Effective mass along ∇z from the ground state's density, in a tetragonal lattice with space group P4₂/mmc

In the infinite continuum, H = −∇² + (∇²√ρ)/√ρ has ground state √ρ, where

ρ = 1 + 0.4 C₁ + 0.4 C₂
C₁ = cos x + cos y
C₂ = cos x cos z − cos y cos z

The coordinates are the phases of the reciprocal basis vectors, in which ∇² = ∂x² + ∂y² + 0.75∂z². For small k along ∇z the lowest band is φ|k|². Bound φ = m/m*, which is also a mean-field condensate's superfluid fraction at this density.

Bounds are rounded outwards (lower ones down, upper ones up). Percentages come from the printed numbers.

For periodic u, the state √ρ exp(iκ(z + u)) has energy κ²J, where J = ⟨ρ|∇(z + u)|²⟩ is a mean over the cell. The best u is exact to order κ², so φ = min J/0.75. Subdividing the cell proves 0.19 ≤ ρ ≤ 1.81, so φ ≥ 0.19. By Cauchy–Schwarz, any conserved current also gives a lower bound. A uniform one gives φ ≥ 1/⟨1/ρ⟩ ≥ 0.69, and straight streamlines (Leggett) the mean of each line's harmonic mean, φ ≥ 0.90. At fixed z, ρ averages to 1, so no u(z) improves on φ ≤ 1.

Any u has a residual r = ∇·ρ∇(z + u), and correcting it would lower J by exactly ⟨r (−∇·ρ∇)⁻¹ r⟩. Replacing ρ there by its extremes puts the minimum between J − R/0.19 and J − R/1.81, where R = ⟨r (−∇²)⁻¹ r⟩. These five waves are needed, with −∇²f = tf:

wave | t | mean square
f₁ = cos x sin z − cos y sin z | 1.75 | 1/2
f₂ = sin 2z | 3 | 1/2
f₃ = cos 2x sin z − cos 2y sin z | 4.75 | 1/2
f₄ = cos x cos y sin 2z | 5 | 1/8
f₅ = cos 2x sin 2z + cos 2y sin 2z | 7 | 1/2

∇z·∇C₁ = 0 and ∇z·∇C₂ = −0.75 f₁. So u = 0 has r = −0.3 f₁ and R = 0.3²×(1/2)/1.75 ≈ 0.02571, giving 0.819 ≤ φ ≤ 0.982, which gains nothing from below. Next vary u in f₁.

−∇·(C₁∇f₁) = (11/8) f₃
−∇·(C₂∇f₁) = (3/4) f₂ − (5/2) f₄ + (7/8) f₅

With coefficient c₁, J = 0.75 + 0.3 c₁ + 0.875 c₁². Near its minimum, u = −0.17 f₁ has J ≈ 0.7242875 and
r = −0.0025 f₁ + 0.051 f₂ + 0.0935 f₃ − 0.17 f₄ + 0.0595 f₅.
Then R ≈ 0.002331 (its largest parts being 39% from f₃, 31% from f₄ and 19% from f₂), so 0.949 ≤ φ ≤ 0.964. The best u has the symmetry of ∇z·∇ρ, and all such waves up to a cutoff give:

symmetrized waves in u | J/0.75 ≤ | φ ≥ | φ ≤ | width/(1 − φ) | time
1 with t ≤ 1.75 | 0.966 | 0.949 | 0.964 | 39% | 0.9 ms
3 with t ≤ 4 | 0.966 | 0.951 | 0.964 | 34% | 1 ms
7 with t ≤ 7 | 0.9623 | 0.9598 | 0.9620 | 5.7% | 6 ms
16 with t ≤ 12 | 0.96165 | 0.96125 | 0.96161 | 0.94% | 1 ms
36 with t ≤ 22 | 0.961558 | 0.961482 | 0.961550 | 0.18% | 1 ms
80 with t ≤ 37.75 | 0.9615386 | 0.9615329 | 0.9615380 | 0.013% | 7 ms
179 with t ≤ 65.75 | 0.96153694 | 0.96153667 | 0.96153691 | 0.00062% | 20 ms

So 1.04000167 ≤ m*/m ≤ 1.04000194. Second order in ρ − 1 gives 1 − 0.02571/0.75, which is provably too high, by about 11% of 1 − φ. Along ∇x, φ lies in [0.8805, 0.8806], so that direction is heavier.

Changing the modulation gives:

ρ | second order | certified φ
1 + 0.2 C₁ + 0.2 C₂ | 0.9914 | [0.9912, 0.9913]
1 + 0.4 C₂ | 0.9657 | [0.9633, 0.9634]
1 + 0.4 C₁ | 1 | 1